Ground-state positivity for a compass model on a triangle

Each site has a spin ½ with Pauli matrices X, Y, Z, and a string is a product of these. Without a trial state, bound ⟨O⟩ from below in every ground state, for
  H = Y₁Y₂ + Z₁Z₃ + X₂X₃
    O = −Z₁Z₃

Lower bounds are rounded down. Percentages come from the rounded numbers as printed.

No operator A can lower a ground state's energy E₀, so ⟨A†[H, A]⟩ = ⟨A†(H − E₀)A⟩ ≥ 0. Write Re for the Hermitian part. A commutator with H has mean 0 in any eigenstate. Take
  A₁ = 7Y₁ + 4iX₁Z₃
    [H, A₁] = 8Z₁Y₂Z₃ − 14iX₁Z₃ − 8Y₁ + 8X₁X₂Y₃
    Re(A₁†[H, A₁]) = −112 − 32Y₁Y₂ − 130Z₁Z₃ − 32X₂X₃
  i[H, X₁Y₂Z₃]/2 = Z₁Z₃ − Y₁Y₂, whose mean is 0
  i[H, Z₁X₂Y₃]/2 = X₂X₃ − Z₁Z₃, whose mean is 0
Let W = Re(A₁†[H, A₁]) − 32(i[H, X₁Y₂Z₃]/2) + 30(i[H, Z₁X₂Y₃]/2), and compare it with O term by term:
operator | coefficient in W | in 192·O
Z₁Z₃ | −130 − 32 + 30·(−1) = −192 | −192
Y₁Y₂ | −32 − 32·(−1) = 0 | 0
X₂X₃ | −32 + 30 = −2 | 0
1 | −112 | 0
So 192·O = W + 112 + 2X₂X₃. As ⟨W⟩ ≥ 0 and no string's mean exceeds 1 in size, ⟨O⟩ ≥ (112 − 2)/192 = 55/96 ≥ 0.5729.

Numerically (uncertified) the least mean is 0.577, of which the bound proves over 99%.